The spin of three strongly repelling electrons on a nine-dot piece of the triangular lattice

The dots, with one orbital each, lie on a triangular grid:

   1   2
 3       4   5
   6   7   8
     9

The 12 nearest-neighbour bonds are 1–2, 4–5, 6–7–8, 1–3, 2–4, 3–6, 4–7, 4–8, 5–8, 6–9 and 7–9. The Hamiltonian is H = −t Σ hᵢⱼ + U Σ nᵢ↑nᵢ↓, where hᵢⱼ = Σσ (c†ᵢσ cⱼσ + h.c.) hops along a bond. Here t = −1, so energies are in units of |t|.

This finite Hubbard model holds three electrons, and E(S) is its lowest energy with total spin S. Which spin does the ground state have at large U, and from which U on can that be proved?

Each U that suffices for the proof is rounded up, as are bounds marked ≤, and any U up to which a trial state wins is rounded down. Ratios and percentages come from the printed numbers.

The one-electron levels are −2.12453, −1.57921, −1.41421, −0.74033, −0.57661, 0.26384, 1.41421, 1.77490 and 2.98194. The fully polarized state fills the lowest three, for an energy of −5.1180 at any U. Let T be the hopping, P project on states with no doubly occupied dot, and Q = 1 − P. At U = ∞ only PTP is left.

S | multiplets in P | in Q | lowest of T | lowest of PTP
1/2 | 168 | 72 | −5.8283 | −5.09629
3/2 | 84 | 0 | −5.1180 | −5.11796

The quartet wins at U = ∞, and since that state feels no repulsion, its energy E* ≈ −5.11796 is an upper bound at every U. For another spin, let γ be the height of PTP above E*, and κ the depth of T below E*, so that Q(H − E*)Q ≥ U − κ. With B = QTP, the Schur complement shows that this spin lies above E* once U > κ + ‖B(PTP − E*)⁻¹B†‖, and more crudely once U > κ + ‖B‖²/γ. For S = 1/2 the crude value is about 0.7103 + 13.73/0.02167. Keeping all of QHQ gives the exact U at which the spin passes E*. Each value is rounded up and verified (0.04 s in all), and covers every larger U.

S | κ | γ | ‖B‖² | U that suffices: crude | with the resolvent | with all of QHQ
1/2 | 0.7103 | 0.02167 | 13.73 | 635 | 64.5 | 60.3

So the ground state is a quartet for every U ≥ 60.3. The crude test asks for 11 times that, and the resolvent for 1.07 times. Trial states show where full polarization fails. Moving the top electron to the lowest orbital with its spin reversed gains 0.7103, and costs U times the double occupancy Σ⟨nᵢ↑⟩⟨nᵢ↓⟩ = 0.238×0.103 + 0.169×0.138 + 0.259×0.097 + 0.226×0.218 + 0.174×0.081 + 0.188×0.116 + 0.388×0.225 + 0.173×0.019 + 0.186×0.004 ≈ 0.249. A Gutzwiller factor g on the doubly occupied amplitudes trades one for the other.

g | ⟨T⟩ − E* ≤ | double occupancy ≤ | beats E* for U <
1 | −0.7103 | 0.24919 | 2.85
0.7 | −0.6106 | 0.13988 | 4.36
0.5 | −0.4131 | 0.07662 | 5.39
0.3 | −0.0977 | 0.02901 | 3.36
0.2 | 0.1029 | 0.01311 | never

The best state with one reversed spin beats E* up to U = 60.2. The threshold for full polarization therefore lies between 60.2 and 60.3. The table's best Gutzwiller state gets to 9% of the latter. Uncertified values of E(S) − E*, for the spins that depend on U, are:

U | S = 1/2
2 | −0.382
5 | −0.200
10 | −0.101
20 | −0.042
50 | −0.004
100 | 0.009
200 | 0.015

Other electron numbers N < 9 go the same way, where no spin has over 2600 multiplets.

N | E* | other S | κ | γ | ‖B‖² | U with the resolvent | with all of QHQ
2 | −3.8097 (S = 0) | 1 | −0.1060 | 0.1060 | 0.00 | 0 | 0
4 | −5.9213 (S = 1) | 0 | 1.4862 | 0.0598 | 21.14 | 58.9 | 54.4
4 | the same | 2 | −0.0630 | 0.0630 | 0.00 | 0 | 0
5 | −6.4349 (S = 5/2) | 1/2 | 2.3868 | 0.0854 | 21.72 | 49.5 | 44.6
5 | the same | 3/2 | 1.5479 | 0.0154 | 14.21 | 146 | 142